Proving Temple's hypothesis for ¹A₁′, ³E₁′ and ¹E₁′ in LiH₅⁶⁺ (centred pentagon, R = 1.5 bohr)

Two electrons move in the continuum around fixed nuclei: H(1), H(2), H(3), H(4) and H(5) go round a regular pentagon, at a distance R from Li at its centre, where R = 1.5. In atomic units Ĥ = h₁ + h₂ + 1/r₁₂, with h = −∇²/2 − 3/r_Li − 1/r_H(1) − 1/r_H(2) − 1/r_H(3) − 1/r_H(4) − 1/r_H(5). Energies omit the nuclear repulsion, 5·3/1.5 + 5·1/1.7633 + 5·1/2.8532 ≈ 14.588. The point group is D5h, with Li at (0, 0, 0) and H(1) at (1.50, 0, 0) and the others placed by symmetry. In each of the sectors ¹A₁′ (totally symmetric), ³E₁′ (transforming like x) and ¹E₁′, the levels are E₀ ≤ E₁ ≤ …, with each multiplet counted once. How much repulsion must a bound on E₁ keep for Temple's inequality to bound E₀?

Bounds are rounded outwards (lower ones and ρ down, upper ones up). Gaps and widths come from the printed numbers, and the gaps are rounded up.

For a normalized ψ of K symmetrized correlated Gaussians, λ = ⟨Ĥ⟩ is an upper bound and r = (Ĥ − λ)ψ is the residual. If λ < ρ ≤ E₁, then (Ĥ − E₀)(Ĥ − ρ) ≥ 0, which gives Temple's E₀ ≥ λ − ‖r‖²/(ρ − λ). Even with half its kinetic energy, h is certified to stay above −14.1. So with T the electrons' kinetic energy and any s > 0, Ĥ + c ≥ (T + s)/2 for c = 28.2 + s/2. Dividing the product by Ĥ + c discounts the residual's short wavelengths, and gives the weighted bound E₀ ≥ λ − μ(ρ + c)/(ρ − λ) for a certified μ ≥ 2⟨r|(T + s)⁻¹|r⟩. Both norms are rounded up far enough to cover the rounding of λ.

The states of h below −1.51 are counted by the eigenvalues above 1 of its Birman–Schwinger kernel. Expanding that in 1710 Sturmians, with a bound on the rest, shows that eigenvalue number 29 is at most 0.986, so there are only 28: 5×a₁′ + 4×e₁′ + 3×a₂″ + 3×e₂′ + 2×e₁″ + e₂″. Gaussian orbitals |i⟩ approximate those, and 2×a₂″ + 3×a₁′ + 2×e₂′ + e₁″ + e₁′ more, marked °, allow for correlation. Bounds on their residuals prove h ≥ Σ eᵢ|i⟩⟨i| − 1.51(1 − P), where P projects on all 41. These are the main ones used below, with their radius about the centre of charge, their mean inverse distance from each kind of centre (which shows where they sit) and their e:

orbital | √⟨r²⟩ | ⟨1/r_Li⟩ | ⟨1/r_H(1)⟩ | e
1a₁′ | 0.577 | 3.00 | 0.67 | −7.840
1e₁′ | 1.38 | 0.91 | 0.71 | −4.453
2a₁′ | 1.58 | 1.05 | 0.68 | −4.163
3a₁′ | 1.9 | 0.65 | 0.50 | −2.678
2e₁′ | 2.3 | 0.67 | 0.50 | −2.511
4a₁′ | 2.8 | 0.60 | 0.42 | −2.256
3e₁′ | 2.7 | 0.44 | 0.42 | −1.858
3e₂′ | 3.3 | 0.40 | 0.38 | −1.791
4e₁′ | 3.8 | 0.41 | 0.34 | −1.564
6a₁′° | 2.1 | 2.29 | 0.60 | −1.236
5e₁′° | 2.3 | 1.16 | 0.66 | −0.642
8a₁′° | 1.5 | 1.06 | 0.93 | 0.422

Without repulsion a configuration has its bare energy, the sum of its e. A state with an electron outside P is only known to lie above −7.840 − 1.51 = −9.350, a ceiling on every bound from these orbitals. Bazley's projection restores part of the repulsion: by Cauchy–Schwarz, 1/r₁₂ is at least the operator that is (Q r₁₂ Q)⁻¹ on a set Q of configurations and 0 elsewhere, so that replacement lowers every level. A bound is set either by an eigenvalue of the matrix inside Q or by something left outside. Q starts from the lowest two configurations. Each later step adds the lowest one outside if that holds the bound down, and otherwise the one that gains most at that step. The first few give a certificate: with their bare energies D on a diagonal and a rounded matrix M ≥ Q r₁₂ Q, completing squares in D + M⁻¹ − x leaves as many negative ones as there are eigenvalues below x. That is done with the exact M⁻¹ and shown rounded, without terms under 0.0005, and rounding M and x can leave it a little below the table's row for the same configurations. The conclusions use each table's last row, and not these short certificates. Each table also shows how far below λ the two bounds on E₀ fall with that ρ, rounded up.

¹A₁′ has 8·9/2 (a₁′⊗a₁′) + 5·6/2 (e₁′⊗e₁′) + 5·6/2 (a₂″⊗a₂″) + 5·6/2 (e₂′⊗e₂′) + 3·4/2 (e₁″⊗e₁″) + 1·2/2 (e₂″⊗e₂″) = 88 configurations. With K = 64 (51 s), λ = −13.954585, ‖r‖² = 0.682, s = 5, c = 30.7 and μ = 1.75×10⁻⁵.

added to Q | its bare energy | ρ set by | ρ | ρ − λ | Temple gap | weighted gap
nothing |  | 1a₁′ 2a₁′ | −12.003 | 1.951585 | 0.350 | 0.000168
(1a₁′)² | −7.840 − 7.840 = −15.680 | 1a₁′ 2a₁′ | −12.003 | 1.951585 | 0.350 | 0.000168
1a₁′ 2a₁′ | −7.840 − 4.163 = −12.003 | Q's matrix | −11.299 | 2.655585 | 0.257 | 0.000128
1a₁′ 4a₁′ | −7.840 − 2.256 = −10.096 | Q's matrix | −11.268 | 2.686585 | 0.254 | 0.000127
1a₁′ 6a₁′° | −7.840 − 1.236 = −9.076 | Q's matrix | −11.230 | 2.724585 | 0.251 | 0.000126
(1e₁′)² | −4.453 − 4.453 = −8.906 | Q's matrix | −11.215 | 2.739585 | 0.249 | 0.000125
1a₁′ 8a₁′° | −7.840 + 0.422 = −7.418 | Q's matrix | −11.202 | 2.752585 | 0.248 | 0.000124
all 88 |  | Q's matrix | −11.166 | 2.788585 | 0.245 | 0.000123

Dropping the repulsion already gives ρ > λ. For the first three, with x = −11.269:

rows of M | rows of M⁻¹, to four decimals | diagonal of D + M⁻¹ − x
0.731  −0.253  −0.088 | 1.4701  0.2642  0.0890 | −2.9409
−0.253  1.548  −0.416 | 0.2642  0.7215  0.1203 | −0.0125
−0.088  −0.416  2.688 | 0.0890  0.1203  0.3936 | 1.5666

The quadratic form is about −2.941(v₁ − 0.090v₂ − 0.030v₃)² + 1.569(v₃ + 0.082v₂)² + 0.0007v₂². Outside Q nothing is below 1a₁′ 3a₁′ at −10.518, so E₁ ≥ −11.269, against the table's −11.268.

³E₁′ has 8·5 (a₁′⊗e₁′) + 5·5 (e₁′⊗e₂′) + 5·3 (a₂″⊗e₁″) + 5·4/2 (e₂′⊗e₂′) + 3·1 (e₁″⊗e₂″) = 93 configurations. With K = 64 (47 s), λ = −11.52410, ‖r‖² = 0.800, s = 10, c = 33.2 and μ = 8.09×10⁻⁵.

added to Q | its bare energy | ρ set by | ρ | ρ − λ | Temple gap | weighted gap
nothing |  | 1a₁′ 2e₁′ | −10.351 | 1.17310 | 0.682 | 0.00158
1a₁′ 1e₁′ | −7.840 − 4.453 = −12.293 | 1a₁′ 2e₁′ | −10.351 | 1.17310 | 0.682 | 0.00158
1a₁′ 2e₁′ | −7.840 − 2.511 = −10.351 | Q's matrix | −9.876 | 1.64810 | 0.486 | 0.00115
1a₁′ 4e₁′ | −7.840 − 1.564 = −9.404 | Q's matrix | −9.857 | 1.66710 | 0.480 | 0.00114
1a₁′ 5e₁′° | −7.840 − 0.642 = −8.482 | Q's matrix | −9.840 | 1.68410 | 0.476 | 0.00113
1e₁′ 4a₁′ | −4.453 − 2.256 = −6.709 | Q's matrix | −9.838 | 1.68610 | 0.475 | 0.00113
1a₁′ 3e₁′ | −7.840 − 1.858 = −9.698 | Q's matrix | −9.836 | 1.68810 | 0.474 | 0.00112
all 93 |  | Q's matrix | −9.823 | 1.70110 | 0.471 | 0.00112

Dropping the repulsion already gives ρ > λ. For the first three, with x = −9.858:

rows of M | rows of M⁻¹, to four decimals | diagonal of D + M⁻¹ − x
1.460  −0.369  −0.103 | 0.7214  0.1320  0.0441 | −1.7136
−0.369  2.232  −0.645 | 0.1320  0.4965  0.0923 | 0.0035
−0.103  −0.645  3.617 | 0.0441  0.0923  0.2942 | 0.7482

The quadratic form is about −1.714(v₁ − 0.077v₂ − 0.026v₃)² + 0.749(v₃ + 0.128v₂)² + 0.0015v₂². Outside Q nothing is below 1a₁′ 3e₁′ at −9.698, so E₁ ≥ −9.858, against the table's −9.857.

¹E₁′ has 8·5 (a₁′⊗e₁′) + 5·5 (e₁′⊗e₂′) + 5·3 (a₂″⊗e₁″) + 5·6/2 (e₂′⊗e₂′) + 3·1 (e₁″⊗e₂″) + 1·2/2 (e₂″⊗e₂″) = 99 configurations. With K = 64 (45 s), λ = −11.41314, ‖r‖² = 0.900, s = 10, c = 33.2 and μ = 9.57×10⁻⁵.

added to Q | its bare energy | ρ set by | ρ | ρ − λ | Temple gap | weighted gap
nothing |  | 1a₁′ 2e₁′ | −10.351 | 1.06214 | 0.848 | 0.00206
1a₁′ 1e₁′ | −7.840 − 4.453 = −12.293 | 1a₁′ 2e₁′ | −10.351 | 1.06214 | 0.848 | 0.00206
1a₁′ 2e₁′ | −7.840 − 2.511 = −10.351 | Q's matrix | −9.846 | 1.56714 | 0.575 | 0.00143
1a₁′ 4e₁′ | −7.840 − 1.564 = −9.404 | Q's matrix | −9.822 | 1.59114 | 0.566 | 0.00141
1a₁′ 5e₁′° | −7.840 − 0.642 = −8.482 | Q's matrix | −9.793 | 1.62014 | 0.556 | 0.00139
1a₁′ 3e₁′ | −7.840 − 1.858 = −9.698 | Q's matrix | −9.791 | 1.62214 | 0.555 | 0.00139
1e₁′ 3e₂′ | −4.453 − 1.791 = −6.244 | Q's matrix | −9.790 | 1.62314 | 0.555 | 0.00139
all 99 |  | Q's matrix | −9.777 | 1.63614 | 0.551 | 0.00138

Dropping the repulsion already gives ρ > λ. For the first three, with x = −9.823:

rows of M | rows of M⁻¹, to four decimals | diagonal of D + M⁻¹ − x
1.326  −0.441  −0.142 | 0.8232  0.1861  0.0669 | −1.6468
−0.441  2.191  −0.668 | 0.1861  0.5258  0.1048 | −0.0022
−0.142  −0.668  3.604 | 0.0669  0.1048  0.2995 | 0.7185

The quadratic form is about −1.647(v₁ − 0.113v₂ − 0.041v₃)² + 0.721(v₃ + 0.156v₂)² + 0.0013v₂². Outside Q nothing is below 1a₁′ 3e₁′ at −9.698, so E₁ ≥ −9.823, against the table's −9.822.

Below, E₀ is enclosed by λ and the smallest gap. Separate Ritz calculations bound E₁ from above. The width of E₀'s enclosure is given relative to the ionization energy (the ion's ground energy, from a separate trial function, less this level's upper bound: −7.837 + 13.954 = 6.117 for ¹A₁′, −7.837 + 11.524 = 3.687 for ³E₁′, −7.837 + 11.413 = 3.576 for ¹E₁′).

sector | leading configurations of E₀ → E₁ (uncertified) | E₀ | width | E₁ | E₁ − E₀
¹A₁′ | (1a₁′)² (97%) → 1a₁′ 2a₁′ (93%) | [−13.954708, −13.954585] | 0.0020% | [−11.166, −11.091] | [2.788, 2.864]
³E₁′ | 1a₁′ 1e₁′ (98%) → 1a₁′ 2e₁′ (94%) | [−11.52522, −11.52410] | 0.030% | [−9.823, −9.798] | [1.701, 1.728]
¹E₁′ | 1a₁′ 1e₁′ (97%) → 1a₁′ 2e₁′ (88%) | [−11.41452, −11.41314] | 0.039% | [−9.777, −9.728] | [1.636, 1.687]

The second Ritz value of ψ's Gaussians, −11.055 in ¹A₁′, −9.738 in ³E₁′ and −9.660 in ¹E₁′, is above E₁ and would be a false ρ. The lowest triplet is ³E₁′, as the same methods give ³A₁′ ≥ −11.323, ³A₂″ ≥ −10.918, ³E₂′ ≥ −10.517 and at least −9.964 in every other sector.